Building Bazley's bound for ¹Σ⁺, ³Σ⁺ and ³Π in Li₂He₂⁸⁺ (line, R = 1 bohr)

Two electrons move in the continuum around fixed nuclei: Li(1), He(1), Li(2) and He(2) lie on a line in that order, with spacing R, where R = 1. In atomic units Ĥ = h₁ + h₂ + 1/r₁₂, with h = −∇²/2 − 3/r_Li(1) − 2/r_He(1) − 3/r_Li(2) − 2/r_He(2). Energies omit the nuclear repulsion, 3·6/1 + 4/2 + 9/2 + 6/3 = 26.5. The point group is C∞v, of whose rotations about the z axis only multiples of 45° are used to sort the states. In each of the sectors ¹Σ⁺ (totally symmetric), ³Σ⁺ and ³Π (transforming like x), the levels are E₀ ≤ E₁ ≤ …, with each multiplet counted once. Which configurations carry the lower bound on E₀?

Bounds are rounded outwards (lower ones down, upper ones up). Gaps and percentages come from the printed numbers.

The states of h below −3.34 are counted by the eigenvalues above 1 of its Birman–Schwinger kernel. Expanding that in 1540 Sturmians, with a bound on the rest, shows that eigenvalue number 16 is at most 0.957, so there are only 15: 7×σ + 3×π + δ. Gaussian orbitals |i⟩ approximate those, and 3×π + 5×σ + δ more, marked °, allow for correlation. Bounds on their residuals prove h ≥ Σ eᵢ|i⟩⟨i| − 3.34(1 − P), where P projects on all 28. These are the main ones used below, with their radius about the centre of charge, their mean inverse distance from each kind of centre (which shows where they sit) and their e:

orbital | √⟨r²⟩ | ⟨1/r_Li(1)⟩ | ⟨1/r_He(1)⟩ | ⟨1/r_Li(2)⟩ | ⟨1/r_He(2)⟩ | e
1σ | 0.793 | 0.62 | 1.27 | 2.71 | 0.92 | −10.168
2σ | 1.25 | 2.33 | 1.38 | 0.90 | 0.48 | −9.032
3σ | 1.21 | 1.46 | 1.64 | 1.02 | 0.89 | −7.313
4σ | 1.56 | 0.62 | 0.88 | 1.30 | 1.88 | −6.061
1π | 1.2 | 0.64 | 0.97 | 0.98 | 0.62 | −5.554
2π | 1.6 | 0.78 | 0.78 | 0.76 | 0.62 | −4.551
5σ | 1.6 | 0.58 | 0.87 | 0.78 | 0.56 | −4.486
7σ | 2.1 | 0.82 | 0.80 | 0.72 | 0.57 | −3.555
3π | 2.0 | 0.60 | 0.65 | 0.65 | 0.63 | −3.479
4π° | 1.5 | 0.82 | 0.85 | 0.98 | 0.60 | −2.958
8σ° | 1.7 | 0.56 | 0.90 | 1.98 | 1.16 | −2.736
10σ° | 1.6 | 1.04 | 1.40 | 0.92 | 0.97 | −2.063
6π° | 1.9 | 0.82 | 0.97 | 0.81 | 0.54 | −1.585

Without repulsion a configuration has its bare energy, the sum of its e. A state with an electron outside P is only known to lie above −10.168 − 3.34 = −13.508, a ceiling on every bound from these orbitals. Bazley's projection restores part of the repulsion: by Cauchy–Schwarz, 1/r₁₂ is at least the operator that is (Q r₁₂ Q)⁻¹ on a set Q of configurations and 0 elsewhere, so that replacement lowers every level. A bound is set either by an eigenvalue of the matrix inside Q or by something left outside. Q starts from the lowest configuration. Each later step adds the lowest one outside if that holds the bound down, and otherwise the one that gains most at that step. The first few give a certificate: with their bare energies D on a diagonal and a rounded matrix M ≥ Q r₁₂ Q, completing squares in D + M⁻¹ − x leaves as many negative ones as there are eigenvalues below x. That is done with the exact M⁻¹ and shown rounded, without terms under 0.0005, and rounding M and x can leave it a little below the table's row for the same configurations. The conclusions use each table's last row, and not these short certificates.

¹Σ⁺ has 12·13/2 (σ⊗σ) + 6·7/2 (π⊗π) + 2·3/2 (δ⊗δ) = 102 configurations. From above, 256 correlated Gaussians give −18.9607, which leaves 1.3753 to recover from bare (1σ)².

added to Q | its bare energy | bound set by | E₀ ≥ | recovered
(1σ)² | −10.168 − 10.168 = −20.336 | 1σ 2σ | −19.200 | 82.6%
1σ 2σ | −10.168 − 9.032 = −19.200 | Q's matrix | −19.160 | 85.5%
1σ 4σ | −10.168 − 6.061 = −16.229 | Q's matrix | −19.137 | 87.2%
(2σ)² | −9.032 − 9.032 = −18.064 | Q's matrix | −19.120 | 88.4%
1σ 8σ° | −10.168 − 2.736 = −12.904 | Q's matrix | −19.109 | 89.2%
1σ 5σ | −10.168 − 4.486 = −14.654 | Q's matrix | −19.098 | 90.0%
1σ 10σ° | −10.168 − 2.063 = −12.231 | Q's matrix | −19.092 | 90.5%
all 102 |  | Q's matrix | −19.025 | 95.3%

For the first three, with x = −19.139:

rows of M | rows of M⁻¹, to four decimals | diagonal of D + M⁻¹ − x
0.848  −0.266  −0.176 | 1.3080  0.2706  0.2114 | 0.1110
−0.266  1.434  −0.190 | 0.2706  0.7668  0.1451 | 0.7058
−0.176  −0.190  1.332 | 0.2114  0.1451  0.7994 | 3.7094

The quadratic form is about 3.709(v₃ + 0.057v₁ + 0.039v₂)² + 0.700(v₂ + 0.375v₁)² + 0.0006v₁². Outside Q nothing is below (2σ)² at −18.064, so E₀ ≥ −19.139, against the table's −19.137.

³Σ⁺ has 12·11/2 (σ⊗σ) + 6·5/2 (π⊗π) + 2·1/2 (δ⊗δ) = 82 configurations. From above, 256 correlated Gaussians give −18.5664, which leaves 0.6336 to recover from bare 1σ 2σ.

added to Q | its bare energy | bound set by | E₀ ≥ | recovered
1σ 2σ | −10.168 − 9.032 = −19.200 | Q's matrix | −18.628 | 90.3%
2σ 3σ | −9.032 − 7.313 = −16.345 | Q's matrix | −18.605 | 93.9%
1σ 3σ | −10.168 − 7.313 = −17.481 | Q's matrix | −18.596 | 95.3%
1σ 4σ | −10.168 − 6.061 = −16.229 | Q's matrix | −18.592 | 96.0%
3σ 4σ | −7.313 − 6.061 = −13.374 | Q's matrix | −18.590 | 96.3%
2σ 7σ | −9.032 − 3.555 = −12.587 | Q's matrix | −18.589 | 96.4%
1π 2π | −5.554 − 4.551 = −10.105 | Q's matrix | −18.588 | 96.6%
all 82 |  | Q's matrix | −18.579 | 98.0%

For the first three, with x = −18.597:

rows of M | rows of M⁻¹, to four decimals | diagonal of D + M⁻¹ − x
1.748  −0.376  −0.258 | 0.6160  0.1341  0.1024 | 0.0130
−0.376  1.659  0.089 | 0.1341  0.6340  −0.0152 | 2.8860
−0.258  0.089  1.436 | 0.1024  −0.0152  0.7157 | 1.8317

The quadratic form is about 2.886(v₂ + 0.046v₁ − 0.005v₃)² + 1.832(v₃ + 0.056v₁)² + 0.0010v₁². Outside Q nothing is below 1σ 4σ at −16.229, so E₀ ≥ −18.597, against the table's −18.596.

³Π has 12·6 (σ⊗π) + 6·2 (π⊗δ) = 84 configurations. From above, 256 correlated Gaussians give −14.9094, which leaves 0.8126 to recover from bare 1σ 1π.

added to Q | its bare energy | bound set by | E₀ ≥ | recovered
1σ 1π | −10.168 − 5.554 = −15.722 | Q's matrix | −15.000 | 88.9%
1σ 3π | −10.168 − 3.479 = −13.647 | Q's matrix | −14.989 | 90.2%
1σ 4π° | −10.168 − 2.958 = −13.126 | Q's matrix | −14.980 | 91.3%
2σ 2π | −9.032 − 4.551 = −13.583 | Q's matrix | −14.973 | 92.2%
1π 5σ | −5.554 − 4.486 = −10.040 | Q's matrix | −14.968 | 92.8%
1σ 6π° | −10.168 − 1.585 = −11.753 | Q's matrix | −14.962 | 93.5%
4σ 1π | −6.061 − 5.554 = −11.615 | Q's matrix | −14.959 | 93.9%
all 84 |  | Q's matrix | −14.927 | 97.8%

For the first three, with x = −14.981:

rows of M | rows of M⁻¹, to four decimals | diagonal of D + M⁻¹ − x
1.385  −0.234  −0.195 | 0.7488  0.0856  0.0874 | 0.0078
−0.234  1.967  0.079 | 0.0856  0.5192  −0.0153 | 1.8532
−0.195  0.079  1.594 | 0.0874  −0.0153  0.6388 | 2.4938

The quadratic form is about 2.494(v₃ + 0.035v₁ − 0.006v₂)² + 1.853(v₂ + 0.046v₁)² + 0.0007v₁². Outside Q nothing is below 1σ 2π at −14.719, so E₀ ≥ −14.981, against the table's −14.980.

Taking out of the full Q every configuration with an orbital of one symmetry lowers the bounds by:

orbitals | ¹Σ⁺ | ³Σ⁺ | ³Π
σ | 1.311 (to bare (1σ)²) | 0.621 (to bare 1σ 2σ) | 0.795 (to bare 1σ 1π)
π | 0.021 | 0.002 | 0.795 (to bare 1σ 1π)
δ | 0.001 | under 0.001 | 0.007

The full bounds took 13 s. In the vector that attains each (uncertified), the slack comes from the projected repulsion and from replacing h by e. Those two parts reach from the unrounded bound up to that vector's own true energy, and so need not add up to the gap to the Gaussians' upper bound. That gap is also given relative to the ionization energy (the ion's ground energy, from a separate trial function, less this level's upper bound: −10.164 + 18.960 = 8.796 for ¹Σ⁺, −10.164 + 18.566 = 8.402 for ³Σ⁺, −10.164 + 14.909 = 4.745 for ³Π).

sector | leading weights | true − projected repulsion | ⟨h₁ + h₂⟩ − bare | gap
¹Σ⁺ | (1σ)² 0.829, 1σ 2σ 0.151, (2σ)² 0.011 | 1.1469 − 1.0791 = 0.0678 | 0.0094 | 0.0643 (0.73%)
³Σ⁺ | 1σ 2σ 0.992, 1σ 3σ 0.0039, 2σ 3σ 0.0026 | 0.6084 − 0.6046 = 0.0038 | 0.0088 | 0.0126 (0.15%)
³Π | 1σ 1π 0.978, 1σ 2π 0.011, 1σ 3π 0.0031 | 0.7715 − 0.7590 = 0.0125 | 0.0081 | 0.0176 (0.37%)